Building Bazley's bound for ¹A′, ³A′ and ³A″ in BLiH⁷⁺ (isosceles triangle with apex angle 120°, R = 0.8 bohr)

Two electrons move in the continuum around fixed nuclei: B and H are each a distance R from Li, at an angle of 120°, where R = 0.8. In atomic units Ĥ = h₁ + h₂ + 1/r₁₂, with h = −∇²/2 − 5/r_B − 3/r_Li − 1/r_H. Energies omit the nuclear repulsion, 3/0.8 + 15/0.8 + 5/1.386 ≈ 26.108. The point group is Cs, with B at (0.41, 0, 0), Li at (−0.38, −0.15, 0) and H at (−0.90, 0.45, 0). In each of the sectors ¹A′ (totally symmetric), ³A′ and ³A″ (transforming like z), the levels are E₀ ≤ E₁ ≤ …, with each multiplet counted once. Which configurations carry the lower bound on E₀?

Bounds are rounded outwards (lower ones down, upper ones up). Gaps and percentages come from the printed numbers.

The states of h below −3.36 are counted by the eigenvalues above 1 of its Birman–Schwinger kernel. Expanding that in 1518 Sturmians, with a bound on the rest, shows that eigenvalue number 14 is at most 0.956, so there are only 13: 9×a′ + 4×a″. Gaussian orbitals |i⟩ approximate those, and 5×a′ + 2×a″ more, marked °, allow for correlation. Bounds on their residuals prove h ≥ Σ eᵢ|i⟩⟨i| − 3.36(1 − P), where P projects on all 20. These are the main ones used below, with their radius about the centre of charge, their mean inverse distance from each kind of centre (which shows where they sit) and their e:

orbital | √⟨r²⟩ | ⟨1/r_B⟩ | ⟨1/r_Li⟩ | ⟨1/r_H⟩ | e
1a′ | 0.506 | 4.85 | 1.39 | 0.75 | −17.125
2a′ | 0.620 | 1.61 | 3.25 | 1.23 | −11.135
3a′ | 0.894 | 1.35 | 1.25 | 1.02 | −7.108
1a″ | 0.889 | 1.41 | 1.21 | 0.79 | −6.965
4a′ | 1.2 | 1.31 | 0.92 | 0.72 | −5.954
5a′ | 1.2 | 1.19 | 1.16 | 1.39 | −5.308
2a″ | 1.3 | 0.96 | 0.99 | 0.84 | −4.456
7a′ | 1.4 | 0.89 | 1.03 | 0.72 | −4.448
4a″ | 1.9 | 0.72 | 0.67 | 0.52 | −3.510
10a′° | 1.2 | 2.02 | 1.41 | 0.87 | −2.686
11a′° | 0.97 | 3.36 | 1.80 | 0.92 | −2.027
5a″° | 1.1 | 1.65 | 1.57 | 0.84 | −1.483
13a′° | 1.1 | 2.21 | 1.83 | 0.91 | −1.336
6a″° | 1.3 | 1.81 | 1.25 | 0.71 | −0.747

Without repulsion a configuration has its bare energy, the sum of its e. A state with an electron outside P is only known to lie above −17.125 − 3.36 = −20.485, a ceiling on every bound from these orbitals. Bazley's projection restores part of the repulsion: by Cauchy–Schwarz, 1/r₁₂ is at least the operator that is (Q r₁₂ Q)⁻¹ on a set Q of configurations and 0 elsewhere, so that replacement lowers every level. A bound is set either by an eigenvalue of the matrix inside Q or by something left outside. Q starts from the lowest configuration. Each later step adds the lowest one outside if that holds the bound down, and otherwise the one that gains most at that step. The first few give a certificate: with their bare energies D on a diagonal and a rounded matrix M ≥ Q r₁₂ Q, completing squares in D + M⁻¹ − x leaves as many negative ones as there are eigenvalues below x. That is done with the exact M⁻¹ and shown rounded, without terms under 0.0005, and rounding M and x can leave it a little below the table's row for the same configurations. The conclusions use each table's last row, and not these short certificates.

¹A′ has 14·15/2 (a′⊗a′) + 6·7/2 (a″⊗a″) = 126 configurations. From above, 256 correlated Gaussians give −31.4130, which leaves 2.8370 to recover from bare (1a′)².

added to Q | its bare energy | bound set by | E₀ ≥ | recovered
(1a′)² | −17.125 − 17.125 = −34.250 | Q's matrix | −32.061 | 77.2%
1a′ 2a′ | −17.125 − 11.135 = −28.260 | Q's matrix | −31.998 | 79.4%
1a′ 4a′ | −17.125 − 5.954 = −23.079 | Q's matrix | −31.964 | 80.6%
1a′ 10a′° | −17.125 − 2.686 = −19.811 | Q's matrix | −31.933 | 81.7%
1a′ 11a′° | −17.125 − 2.027 = −19.152 | Q's matrix | −31.900 | 82.8%
1a′ 5a′ | −17.125 − 5.308 = −22.433 | Q's matrix | −31.858 | 84.3%
1a′ 13a′° | −17.125 − 1.336 = −18.461 | Q's matrix | −31.827 | 85.4%
all 126 |  | Q's matrix | −31.678 | 90.7%

For the first three, with x = −31.971:

rows of M | rows of M⁻¹, to four decimals | diagonal of D + M⁻¹ − x
0.458  −0.117  0.101 | 2.3033  0.3106  −0.1838 | 0.0243
−0.117  0.806  −0.104 | 0.3106  1.2981  0.0951 | 5.0091
0.101  −0.104  1.090 | −0.1838  0.0951  0.9435 | 9.8355

The quadratic form is about 9.836(v₃ − 0.019v₁ + 0.010v₂)² + 5.008(v₂ + 0.062v₁)² + 0.0014v₁². Outside Q nothing is below 1a′ 3a′ at −24.233, so E₀ ≥ −31.971, against the table's −31.964.

³A′ has 14·13/2 (a′⊗a′) + 6·5/2 (a″⊗a″) = 106 configurations. From above, 256 correlated Gaussians give −27.0306, which leaves 1.2294 to recover from bare 1a′ 2a′.

added to Q | its bare energy | bound set by | E₀ ≥ | recovered
1a′ 2a′ | −17.125 − 11.135 = −28.260 | Q's matrix | −27.158 | 89.6%
1a′ 5a′ | −17.125 − 5.308 = −22.433 | Q's matrix | −27.140 | 91.1%
2a′ 4a′ | −11.135 − 5.954 = −17.089 | Q's matrix | −27.130 | 91.9%
2a′ 10a′° | −11.135 − 2.686 = −13.821 | Q's matrix | −27.116 | 93.1%
1a′ 11a′° | −17.125 − 2.027 = −19.152 | Q's matrix | −27.106 | 93.9%
1a′ 13a′° | −17.125 − 1.336 = −18.461 | Q's matrix | −27.101 | 94.3%
1a′ 7a′ | −17.125 − 4.448 = −21.573 | Q's matrix | −27.093 | 94.9%
all 106 |  | Q's matrix | −27.053 | 98.2%

For the first three, with x = −27.13:

rows of M | rows of M⁻¹, to four decimals | diagonal of D + M⁻¹ − x
0.907  −0.145  −0.117 | 1.1341  0.1233  0.0916 | 0.0041
−0.145  1.297  0.050 | 0.1233  0.7855  −0.0180 | 5.4825
−0.117  0.050  1.381 | 0.0916  −0.0180  0.7325 | 10.7735

The quadratic form is about 10.774(v₃ + 0.009v₁ − 0.002v₂)² + 5.482(v₂ + 0.023v₁)² + 0.0005v₁². Outside Q nothing is below 1a′ 3a′ at −24.233, so E₀ ≥ −27.13.

³A″ has 14·6 (a′⊗a″) = 84 configurations. From above, 256 correlated Gaussians give −22.8768, which leaves 1.2132 to recover from bare 1a′ 1a″.

added to Q | its bare energy | bound set by | E₀ ≥ | recovered
1a′ 1a″ | −17.125 − 6.965 = −24.090 | Q's matrix | −23.026 | 87.7%
1a′ 4a″ | −17.125 − 3.510 = −20.635 | Q's matrix | −23.001 | 89.8%
1a′ 6a″° | −17.125 − 0.747 = −17.872 | Q's matrix | −22.973 | 92.1%
1a′ 2a″ | −17.125 − 4.456 = −21.581 | Q's matrix | −22.962 | 93.0%
1a″ 4a′ | −6.965 − 5.954 = −12.919 | Q's matrix | −22.953 | 93.7%
1a′ 5a″° | −17.125 − 1.483 = −18.608 | Q's matrix | −22.948 | 94.1%
1a″ 10a′° | −6.965 − 2.686 = −9.651 | Q's matrix | −22.943 | 94.5%
all 84 |  | Q's matrix | −22.907 | 97.5%

For the first three, with x = −22.974:

rows of M | rows of M⁻¹, to four decimals | diagonal of D + M⁻¹ − x
0.940  −0.220  −0.122 | 1.1347  0.1901  0.2031 | 0.0187
−0.220  1.805  −0.460 | 0.1901  0.6511  0.2902 | 2.9901
−0.122  −0.460  1.112 | 0.2031  0.2902  1.0416 | 6.1436

The quadratic form is about 6.144(v₃ + 0.033v₁ + 0.047v₂)² + 2.976(v₂ + 0.061v₁)² + 0.0010v₁². Outside Q nothing is below 1a′ 2a″ at −21.581, so E₀ ≥ −22.974, against the table's −22.973.

Taking out of the full Q every configuration with an orbital of one symmetry lowers the bounds by:

orbitals | ¹A′ | ³A′ | ³A″
a′ | 2.572 (to bare (1a′)²) | 1.207 (to bare 1a′ 2a′) | 1.183 (to bare 1a′ 1a″)
a″ | 0.030 | 0.004 | 1.183 (to bare 1a′ 1a″)

The full bounds took 17 s. In the vector that attains each (uncertified), the slack comes from the projected repulsion and from replacing h by e. Those two parts reach from the unrounded bound up to that vector's own true energy, and so need not add up to the gap to the Gaussians' upper bound. That gap is also given relative to the ionization energy (the ion's ground energy, from a separate trial function, less this level's upper bound: −17.124 + 31.413 = 14.289 for ¹A′, −17.124 + 27.030 = 9.906 for ³A′, −17.124 + 22.876 = 5.752 for ³A″).

sector | leading weights | true − projected repulsion | ⟨h₁ + h₂⟩ − bare | gap
¹A′ | (1a′)² 0.988, 1a′ 2a′ 0.0075, 1a′ 4a′ 0.0012 | 2.7521 − 2.4760 = 0.2761 | 0.0124 | 0.2650 (1.9%)
³A′ | 1a′ 2a′ 0.997, 1a′ 5a′ 0.00086, 1a′ 4a′ 0.00036 | 1.2093 − 1.1902 = 0.0191 | 0.0051 | 0.0224 (0.23%)
³A″ | 1a′ 1a″ 0.989, 1a′ 2a″ 0.0045, 1a′ 4a″ 0.0043 | 1.1707 − 1.1422 = 0.0285 | 0.0083 | 0.0302 (0.53%)